Low levels of a Coulomb-plus-logarithmic potential for bottom–charm mesons, bounded by tangent power laws

In the continuum in three dimensions, H = −0.4∇² + V(r), in GeV and GeV⁻¹, for a reduced mass of 1.25, with V(r) = −0.1/r + 0.6 ln r. A level (n,ℓ) has n radial nodes and angular momentum ℓ. Bound (0,0), (0,1), (1,0), (0,2), (1,1), (0,3), (2,0), (1,2) and (1,3), with errors relative to each level's kinetic energy.

Bounds are rounded outwards (lower ones down, upper ones up). Errors and gaps come from the printed numbers.

Here V′ = 0.1/r² + 0.6/r is positive, and V″ = −0.2(1 + 3r)/r³. If V is a convex function of h(r), each tangent c + a h lies below V and bounds every level from below, by min–max. Concavity gives upper bounds. Any contact radius t is valid. The tables round the best t, and give the tangent's a and c, the level in the potential a h, and the bound that results. Errors are measured from the middle of the node count's intervals, in the last table.

For h = −1/r, rV″ + 2V′ = 0.6/r is positive, so V is convex in h. Then a = 0.1 + 0.6t and c = 0.6(1 + ln(t)). The Coulomb levels give E ≥ c − 0.625a²/N², with N = n + ℓ + 1. This is best where t³V′ = 0.1t + 0.6t² equals 0.8N².
level | N | t | a | c | level of a h | lower | error
(0,0) | 1 | 1.07 | 0.7420 | 0.6406 | −0.3441 | 0.296 | 35%
(0,1) | 2 | 2.2 | 1.420 | 1.0731 | −0.3151 | 0.758 | 19%
(1,0) | 2 | 2.2 | 1.420 | 1.0731 | −0.3151 | 0.758 | 57%
(0,2) | 3 | 3.4 | 2.140 | 1.3343 | −0.3180 | 1.016 | 13%
(1,1) | 3 | 3.4 | 2.140 | 1.3343 | −0.3180 | 1.016 | 39%
(0,3) | 4 | 4.5 | 2.800 | 1.5024 | −0.3063 | 1.196 | 10%
(2,0) | 3 | 3.4 | 2.140 | 1.3343 | −0.3180 | 1.016 | 66%
(1,2) | 4 | 4.5 | 2.800 | 1.5024 | −0.3063 | 1.196 | 30%
(1,3) | 5 | 5.7 | 3.520 | 1.6443 | −0.3098 | 1.334 | 24%

For h = r², rV″ − V′ = −0.3/r² − 1.2/r is negative, so V is concave in h. Then a = 0.05(1 + 6t)/t³ and c = 0.15(−1/t − 2 + 4 ln(t)). The oscillator gives E ≤ c + M√(0.4a), with M = 4n + 2ℓ + 3. This is best where t³V′ = 0.1t + 0.6t² equals 0.2M².
level | M | t | a | c | level of a h | upper | error
(0,0) | 3 | 1.65 | 0.12132 | −0.0904 | 0.6609 | 0.571 | 44%
(0,1) | 5 | 2.8 | 0.04054 | 0.2642 | 0.6367 | 0.901 | 25%
(1,0) | 7 | 4 | 0.01953 | 0.4943 | 0.6187 | 1.113 | 53%
(0,2) | 7 | 4 | 0.01953 | 0.4943 | 0.6187 | 1.113 | 18%
(1,1) | 9 | 5.1 | 0.01191 | 0.6481 | 0.6212 | 1.270 | 41%
(0,3) | 9 | 5.1 | 0.01191 | 0.6481 | 0.6212 | 1.270 | 14%
(2,0) | 11 | 6.3 | 0.007759 | 0.7805 | 0.6128 | 1.394 | 54%
(1,2) | 11 | 6.3 | 0.007759 | 0.7805 | 0.6128 | 1.394 | 34%
(1,3) | 13 | 7.4 | 0.005602 | 0.8806 | 0.6154 | 1.496 | 28%

For h = ln r, rV″ + V′ = −0.1/r² is negative, so V is concave in h. Then a = 0.1/t + 0.6 and c = −0.1(1 + ln(t))/t. By scaling, E ≤ c + a[ε − ½ ln(2.5a)], where ε is a node-count bound for −∇² + ln r.
level | ε | t | a | c | level of a h | upper | error
(0,0) | 1.0444 | 1.33 | 0.6752 | −0.0966 | 0.5284 | 0.432 | 4.3%
(0,1) | 1.6412 | 2.5 | 0.64000 | −0.07665 | 0.89997 | 0.8234 | 1.2%
(1,0) | 1.8475 | 3.1 | 0.63226 | −0.0688 | 1.0234 | 0.955 | 3.8%
(0,2) | 2.0134 | 3.6 | 0.627778 | −0.06336 | 1.12249 | 1.0592 | 0.57%
(1,1) | 2.151 | 4.2 | 0.623810 | −0.05798 | 1.20321 | 1.1453 | 1.6%
(0,3) | 2.2842 | 4.8 | 0.6208333 | −0.053513 | 1.281649 | 1.22814 | 0.32%
(2,0) | 2.2897 | 4.8 | 0.620833 | −0.05351 | 1.28506 | 1.2316 | 2.9%
(1,2) | 2.3875 | 5.3 | 0.618868 | −0.05033 | 1.34250 | 1.2922 | 0.93%
(1,3) | 2.5798 | 6.5 | 0.615385 | −0.04418 | 1.45502 | 1.4109 | 0.61%

A validated node count gives the true levels. They are shown with the gap between the best bounds above, the uncertified kinetic energy and mean radius, and the local power 1 + rV″/V′ there:
level | E between | envelope gap | ⟨T⟩ | ⟨r⟩ | power
(0,0) | 0.4171 and 0.4172 | 39% | 0.346 | 1.50 | −0.10
(0,1) | 0.81953 and 0.81954 | 20% | 0.322 | 2.66 | −0.06
(1,0) | 0.9428 and 0.9429 | 61% | 0.322 | 3.51 | −0.05
(0,2) | 1.05739 and 1.05740 | 14% | 0.315 | 3.82 | −0.04
(1,1) | 1.14018 and 1.14019 | 41% | 0.315 | 4.68 | −0.03
(0,3) | 1.227152 and 1.227153 | 10% | 0.311 | 4.98 | −0.03
(2,0) | 1.22233 and 1.22234 | 68% | 0.315 | 5.53 | −0.03
(1,2) | 1.28931 and 1.28932 | 31% | 0.311 | 5.84 | −0.03
(1,3) | 1.40902 and 1.40903 | 25% | 0.309 | 7.00 | −0.02

Of the eight steps between these levels in order of energy, the envelopes prove (0,0) < (0,1), (1,0) < (0,2) and (1,2) < (1,3). Convexity in −1/r itself (Baumgartner–Grosse–Martin) puts (1,0) above (0,1), (1,1) above (0,2), (2,0) above (1,1) and (1,2) above (0,3), in fact by 0.12, 0.083, 0.082 and 0.062. Concavity in r² puts (1,0) below (0,2), (1,1) below (0,3) and (2,0) below (1,2), in fact by 0.11, 0.087 and 0.067.